A moment hierarchy for spins 3/2 on a 10-site fragment of the face-centred cubic lattice

All 10 sites have spin s = 3/2. H = Σ J Sᵢ·Sⱼ over 18 bonds:
J = 1 on 1–2, 1–3, 1–4, 2–3, 2–4, 2–5, 2–6, 3–6, 4–6, 5–7, 5–8, 5–9, 5–10, 6–10, 7–8, 7–9, 8–10, 9–10
It has 1,048,576 states and 8 site symmetries. Enclose its ground-state energy E₀.

Bounds are rounded outwards (lower ones down, upper ones up). Gaps and percentages come from the printed bounds.

Luttinger–Tisza. As a matrix, J + diag(μ) ⪰ 0 for μ = 2 on {1…5,7,8,9} and 3 on {6,10}. Then H + ½Σ μSᵢ² is a sum of squares, and E₀ ≥ −½Σ μ s(s+1) = −½(8×2×3.75 + 2×3×3.75) ≥ −41.250. With s² instead, unentangled states have ⟨H⟩ ≥ −24.750.

Or split H into solvable pieces and their symmetry images, and add up the minima. S(A) sums the spins on the sites A:
  0.5 S₆·S(3,4,10) ≥ −0.5×(3/2)×(9/2 + 1) = −4.125; likewise S₁₀·S(6,8,9)
  0.5 S₁·S(3,4) ≥ −0.5×(3/2)×(3 + 1) = −3; likewise S₇·S(8,9)
  0.25 S(1,2,3)² ≥ 0.25×(1/2)×(3/2) = 0.1875; likewise S(1,2,4)², S(5,7,8)² and S(5,7,9)²
  0.25 S(2,3,6)² ≥ 0.25×(1/2)×(3/2) = 0.1875; likewise S(2,4,6)², S(5,8,10)² and S(5,9,10)²
  S₂·S₅ ≥ −(3/2)×(3/2 + 1) = −3.75
Pairs in several pieces get their full J: 2×0.5 = 1 on 1–2, 1–3, 2–3, 2–6, 3–6, 6–10 (and pairs equivalent by symmetry). Subtract the squares' s(s+1) terms, 6×3.75 = 22.5. So E₀ ≥ −2×4.125 − 2×3 + 4×0.1875 + 4×0.1875 − 3.75 − 22.5 = −39. Luttinger–Tisza's optimum would make 0.5 S₆·S(3,4,10) ≈ −5.2, below its minimum.

From above, couple spins of sizes a and b to c (a ⊗ b → c), step by step. In a coupled state Sᵢ acts as gᵢS(A) (projection theorem), with g = 1 at first. Joining A to B adds the energy K times the product S(A)·S(B), where K = Σ J gᵢgⱼ over the bonds between them:
  Align S(3,4) to 3: g = 1/2.
  Align S(7,10) to 3: g = 1/2.
  Align S(8,9) to 3: g = 1/2.
  S₁ with S(3,4), 3/2 ⊗ 3 → 3/2: product (3.75 − 3.75 − 12)/2 = −6, K = 2×1×(1/2) = 1, energy −6; g scales by (3.75 − 6)/3.75 = −3/5 and 8/5.
  S(1,3,4) with S₆, 3/2 ⊗ 3/2 → 1: product (2 − 3.75 − 3.75)/2 = −2.75, K = 2×1×(4/5) = 1.6, energy −4.4; g scales by 1/2 and 1/2.
  S(1,3,4,6) with S₂, 1 ⊗ 3/2 → 1/2: product (0.75 − 2 − 3.75)/2 = −2.5, K = 1×(−3/10) + 2×1×(2/5) + 1×(1/2) = 1, energy −2.5; g scales by (2 − 2.5)/0.75 = −2/3 and 5/3.
  S(7,10) with S(8,9), 3 ⊗ 3 → 1: product (2 − 12 − 12)/2 = −11, K = 4×1×(1/2)×(1/2) = 1, energy −11; g scales by 1/2 and 1/2.
  S(1,2,3,4,6) with S(7,8,9,10), 1/2 ⊗ 1 → 3/2: product (3.75 − 0.75 − 2)/2 = 0.5, K = 1×(−1/3)×(1/4) = −1/12, energy −1/24; g scales by (0.75 + 0.5)/3.75 = 1/3 and 2/3.
  S(1,2,3,4,6…10) with S₅, 3/2 ⊗ 3/2 → 0: product (0 − 3.75 − 3.75)/2 = −3.75, K = 1×(5/9) + 4×1×(1/6) = 11/9, energy −55/12.
So E₀ ≤ −6 − 4.4 − 2.5 − 11 − 1/24 − 55/12 = −28.525, with S = 0.

Matrix-product states of spin 0 keeping 10, 30 and 55 multiplets (0.6 s) certify E₀ ≤ −31.254, −31.270 and −31.270. From below, minimize ⟨H⟩ over moments that obey ⟨O†O⟩ ≥ 0 for O in a growing span of operators, and two commutator conditions that any ground state meets. Quadratics are Sᵢ·Sⱼ, Sᵢ×Sⱼ and the symmetric traceless tensors SᵢᵃSⱼᵇ (also with i = j). Gaps are relative to the best trial energy, −31.270:
  the identity and the 10 spins, which is Luttinger–Tisza with the best μ (17 moments, <0.1 s): E₀ ≥ −41.250, gap 32%
  + quadratics on the 18 bonds (152 moments, <0.1 s): E₀ ≥ −32.198, gap 3.0%
  + quadratics on 34 pairs within distance 2 (271 moments, 0.1 s): E₀ ≥ −31.796, gap 1.7%
  + quadratics on all 45 pairs (290 moments, 0.2 s): E₀ ≥ −31.779, gap 1.6%
  + ⟨[H, Sᵢ·Sⱼ×Sₖ]⟩ = 0 (290 moments, 0.2 s): E₀ ≥ −31.759, gap 1.6%
  + ⟨[O†, [H, O]]⟩ ≥ 0 (290 moments, 0.7 s): E₀ ≥ −31.625, gap 1.1%
  + Sᵢ(Sⱼ·Sₖ) and Sᵢ·Sⱼ×Sₖ on connected sites (1501 moments, 3 s): E₀ ≥ −31.329, gap 0.19%
So −3.1329 ≤ E₀/10 ≤ −3.1270. Entanglement gains at least −24.75 + 31.27 = 6.52, and the enclosure's width, 0.059, is 0.90% of that.

The quadratics gain 9.471 in reaching −31.779. That bound falls to −32.661 (9% of the gain lost) without Sᵢ·Sⱼ, falls to −37.447 (60% of the gain lost) without Sᵢ×Sⱼ and falls to −31.787 (under 1% of the gain lost) without the tensors.

Uncertified mean ⟨Sᵢ·Sⱼ⟩ in the last relaxation (trial state in brackets), for 21 of the 45 pairs:
  distance 1: −0.43 (−0.44) on 2 pairs like 1–2, −2.67 (−2.67) on 4 pairs like 1–3, −0.91 (−0.89) on 4 pairs like 2–3, −2.87 (−2.88) on 2–5, −0.54 (−0.56) on 2 pairs like 2–6, −2.43 (−2.42) on 4 pairs like 3–6, −2.46 (−2.48) on 6–10
  distance 2: 0.34 (0.35) on 2 pairs like 1–5
  distance 3: −1.61 (−1.67) on 1–7
The pieces' gap of 25% arises as the trial state's unrounded correlations give 0.5 S₆·S(3,4,10) ≈ −3.66 against −4.125, 0.5 S₁·S(3,4) ≈ −2.67 against −3, 0.25 S(1,2,3)² ≈ 0.81 against 0.1875, 0.25 S(2,3,6)² ≈ 0.88 against 0.1875 and S₂·S₅ ≈ −2.88 against −3.75.

With ⟨H⟩ at most the trial energy, quadratics and commutators certify that in any ground state ⟨Sᵢ·Sⱼ⟩, averaged over the 2 pairs like 1–2, is in [−1.33, 0.53], which leaves its sign open. Likewise S(S+1) ≤ 1.8, so the total spin is 0.